30 particles with the Coulomb repulsion 1/r in a periodic 3D cell

30 identical classical particles lie in a periodic cell of volume 30, which is a cube. They and their images interact by v(r) = 1/r, in a uniform neutralizing background. Enclose e₀, the least value of the energy per particle e.

Bounds are rounded outwards (lower ones down, upper ones up). Gaps come from the printed bounds.

The edges are 3.107, 3.107, 3.107, and the wave exp(2πik·x) with indices (n₁ n₂ n₃) has k² = q/9.655, where q = n₁² + n₂² + n₃². Take Ewald's split v = s + w with s = erfc(√π r)/r, and let a hat denote the Fourier transform. Then e = b + ½ Σ s(r) + ½ Σ m ŵ(k). The first sum is over a particle's partners and images, averaged over particles, and the second over k ≠ 0, with m = |Σ exp(2πik·x)|²/900. The constant is b = [−ŝ(0) − w(0)]/2 = −1.5. Both sums are nonnegative, and a particle's own images give 6.54×10⁻¹⁵, so e₀ ≥ −1.5000.

A Bravais lattice fits if its reciprocal basis has integer indices with determinant ±30. The best found are:
basis | q | first three r (partners) | ½ Σ s | ½ Σ m ŵ | e, at most
(1 0 3) (3 0 −1) (1 −3 −2) | 10, 10, 14 | 1.036 (2), 1.111 (8), 1.39 (4) | 0.02918 | 0.03344 | −1.4373
(1 0 3) (1 −3 0) (2 2 −2) | 10, 10, 12 | 1.031 (2), 1.056 (4), 1.185 (4) | 0.03064 | 0.03463 | −1.4347
(3 1 0) (1 1 3) (1 −3 0) | 10, 11, 10 | 1.004 (2), 1.036 (2), 1.066 (2) | 0.03266 | 0.03655 | −1.4307
(1 2 −2) (3 −1 0) (2 2 2) | 9, 10, 12 | 0.977 (2), 1.056 (4), 1.158 (2) | 0.03454 | 0.03943 | −1.4260
None of 304 numerical descents beats the first.

Following Delsarte and Yudin, move a function g(x) = Σ g_k cos(2πk·x)/30 from the first sum to the second. Both stay nonnegative if g lies below s summed over images and g_k ≥ −ŵ(k), and the bound rises by [g₀ − g(0)]/2. Linear programs find g, and Taylor bounds on boxes prove the inequality. Gaps are relative to the 0.0627 between b and the upper bound. Unused waves have g_k = 0, so their ½ Σ m ŵ is dropped, which is listed for the best trial on the same scale. The relaxed (dual) optimum can give an unused wave an impossible m ≤ −0.002, and the first with k² < 5.5 is named.
q up to | waves | lower bound | gap | dropped | violated | seconds
3 | 26 | −1.4958 | 93% | 53% | m(2 0 0) = −0.75 | 0.1
6 | 80 | −1.4779 | 65% | 53% | m(2 2 0) = −0.15 | 0.3
11 | 170 | −1.4693 | 51% | 15% | m(3 2 2) = −0.049 | 0.5
22 | 460 | −1.4464 | 15% | under 0.1% | m(4 2 2) = −0.069 | 0.8
35 | 894 | −1.4455 | 13% | under 0.1% | m(4 4 2) = −0.072 | 1.8
46 | 1356 | −1.4455 | 13% | under 0.1% | m(7 1 1) = −0.073 | 2.7
So −1.4455 ≤ e₀ ≤ −1.4373.

Some waves of the best certificate, with m averaged over those related by symmetry (uncertified; 0 means zero within the solvers' tolerance):
indices | number | q | k | ŵ | ŵ + g_k | m, relaxed | m, trial
(1 0 0) | 6 | 1 | 0.322 | 2.22 | 2.23 | 0 | 0
(1 1 0) | 12 | 2 | 0.455 | 0.802 | 0.792 | 0 | 0
(1 1 1) | 8 | 3 | 0.557 | 0.386 | 0.368 | 0 | 0
(2 0 0) | 6 | 4 | 0.644 | 0.209 | 0.190 | 0 | 0
(2 1 0) | 24 | 5 | 0.720 | 0.121 | 0.0977 | 0 | 0
(2 1 1) | 24 | 6 | 0.788 | 0.0727 | 0.0506 | 0 | 0
(2 2 0) | 12 | 8 | 0.910 | 0.0284 | 0.00972 | 0 | 0
(2 2 1) | 24 | 9 | 0.965 | 0.0183 | 0.0045 | 0 | 0
(3 0 0) | 6 | 9 | 0.965 | 0.0183 | 0.0031 | 0 | 0
(3 1 0) | 24 | 10 | 1.018 | 0.0119 | 0.00069 | 0 | 0.17
(3 1 1) | 24 | 11 | 1.067 | 0.00779 | 0 | 0.14 | 0
(2 2 2) | 8 | 12 | 1.115 | 0.00516 | 0 | 0.15 | 0
(3 2 0) | 24 | 13 | 1.160 | 0.00344 | 0 | 0.19 | 0
(3 2 1) | 48 | 14 | 1.204 | 0.00231 | 0 | 0.071 | 0.17
(4 0 0) | 6 | 16 | 1.287 | 0.00105 | 0 | 0.19 | 0
(4 2 0) | 24 | 20 | 1.439 | 0.000229 | 0.0016 | 0 | 0.17
Over all waves, and from unrounded values, the trial's ½ Σ (ŵ + g_k) m is 57% of the gap, with 40% from (4 2 0), and its pairs' s − g is the rest.

The infinite bcc crystal has e = −1.4442. That lies within the enclosure, so no frustration is proved.